Testing seven moments of three qubits

X, Y, Z are Pauli matrices. Does any state have these means?
  (a) ⟨X₁⟩ = 0.7, ⟨X₃⟩ = −0.7, ⟨Z₁⟩ = 0.7, ⟨X₁X₂⟩ = −0.6, ⟨Z₁X₂⟩ = −0.3, ⟨X₁X₂X₃⟩ = 0.5, ⟨Z₁X₂X₃⟩ = 0.5
  (b) ⟨X₁⟩ = 0.7, ⟨X₃⟩ = 0.7, ⟨Z₁⟩ = 0.4, ⟨X₁X₂⟩ = −0.7, ⟨Z₁X₂⟩ = −0.1, ⟨X₁X₂X₃⟩ = −0.5, ⟨Z₁X₂X₃⟩ = 0
  (c) ⟨X₁⟩ = 0, ⟨X₃⟩ = 0.6, ⟨Z₁⟩ = −1, ⟨X₁X₂⟩ = 0.3, ⟨Z₁X₂⟩ = −0.4, ⟨X₁X₂X₃⟩ = 0.2, ⟨Z₁X₂X₃⟩ = 0.3
  (d) ⟨X₁⟩ = −0.1, ⟨X₃⟩ = 1, ⟨Z₁⟩ = −0.7, ⟨X₁X₂⟩ = 0, ⟨Z₁X₂⟩ = −0.6, ⟨X₁X₂X₃⟩ = 0, ⟨Z₁X₂X₃⟩ = −0.8

(a) For A = x₁·X₂ + x₂·X₁X₃ + x₃·Z₁X₃ + x₄·iY₁X₃ + x₅·X₂X₃ with real x, every state has ⟨A†A⟩ = xᵀMx ≥ 0. Here Mᵢⱼ is the real part of ⟨Oᵢ†Oⱼ⟩, for the operators O in A:
  M₁₁ = 1; M₁₂ = ⟨X₁X₂X₃⟩; M₁₃ = ⟨Z₁X₂X₃⟩; M₁₄ = 0; M₁₅ = ⟨X₃⟩
  M₂₂ = 1; M₂₃ = 0; M₂₄ = −⟨Z₁⟩; M₂₅ = ⟨X₁X₂⟩
  M₃₃ = 1; M₃₄ = ⟨X₁⟩; M₃₅ = ⟨Z₁X₂⟩
  M₄₄ = 1; M₄₅ = 0
  M₅₅ = 1
With the given numbers, M = [[1, 0.5, 0.5, 0, −0.7], [0.5, 1, 0, −0.7, −0.6], [0.5, 0, 1, 0.7, −0.3], [0, −0.7, 0.7, 1, 0], [−0.7, −0.6, −0.3, 0, 1]]. No principal 2 × 2 minor is negative. Completing squares,
  10xᵀMx = (1/10)(−7x₂ + 7x₃ + 10x₄)² + (1/10)(10x₁ + 5x₂ + 5x₃ − 7x₅)² + (1/260)(26x₂ + 24x₃ − 25x₅)² + (1/260)(10x₃ + 73x₅)² − (89/5)x₅².

The squared forms are independent, so a negative coefficient makes xᵀMx negative for some x, and no state has these means. For example, A = 2X₁X₃ − Z₁X₃ + 2iY₁X₃ + X₂X₃ demands 10 − 8⟨Z₁⟩ + 4⟨X₁X₂⟩ − 4⟨X₁⟩ − 2⟨Z₁X₂⟩ ≥ 0, but 10 − 8·0.7 + 4·(−0.6) − 4·0.7 − 2·(−0.3) = −0.2.

(b) With the given numbers, M = [[1, −0.5, 0, 0, 0.7], [−0.5, 1, 0, −0.4, −0.7], [0, 0, 1, 0.7, −0.1], [0, −0.4, 0.7, 1, 0], [0.7, −0.7, −0.1, 0, 1]]. Completing squares,
  10xᵀMx = (1/10)(10x₁ − 5x₂ + 7x₅)² + (1/10)(10x₃ + 7x₄ − x₅)² + (1/30)(15x₂ − 8x₄ − 7x₅)² + (1/2670)(89x₄ − 35x₅)² + (1294/445)x₅².

No square has a negative coefficient, which proves nothing by itself. But the means are those of 3|↑↑↑⟩ + 2|↑↑↓⟩ − |↑↓↑⟩ + 2|↓↑↑⟩ − |↓↓↑⟩ − |↓↓↓⟩ (with Z = 1 on ↑), of squared norm 20.

(c) With the given numbers, M = [[1, 0.2, 0.3, 0, 0.6], [0.2, 1, 0, 1, 0.3], [0.3, 0, 1, 0, −0.4], [0, 1, 0, 1, 0], [0.6, 0.3, −0.4, 0, 1]]. Completing squares,
  10xᵀMx = 10(x₂ + x₄)² + (1/10)(3x₁ + 10x₃ − 4x₅)² + (3/70)(12x₁ + 5x₂ + 14x₅)² + (1/574)(41x₁ − 8x₂)² − (97/82)x₂².

No state has these means: A = 2X₁X₃ − 2iY₁X₃ − X₂X₃ demands 9 + 8⟨Z₁⟩ − 4⟨X₁X₂⟩ ≥ 0, but 9 + 8·(−1) − 4·0.3 = −0.2.

(d) With the given numbers, M = [[1, 0, −0.8, 0, 1], [0, 1, 0, 0.7, 0], [−0.8, 0, 1, −0.1, −0.6], [0, 0.7, −0.1, 1, 0], [1, 0, −0.6, 0, 1]]. Completing squares,
  10xᵀMx = (1/10)(10x₂ + 7x₄)² + (1/510)(−10x₃ + 51x₄)² + (2/5)(5x₁ − 4x₃ + 5x₅)² + (1/55335)(434x₃ + 255x₅)² − (255/217)x₅².

No state has these means: A = 3X₂ + Z₁X₃ − 2X₂X₃ demands 14 + 6⟨Z₁X₂X₃⟩ − 12⟨X₃⟩ − 4⟨Z₁X₂⟩ ≥ 0, but 14 + 6·(−0.8) − 12 − 4·(−0.6) = −0.4.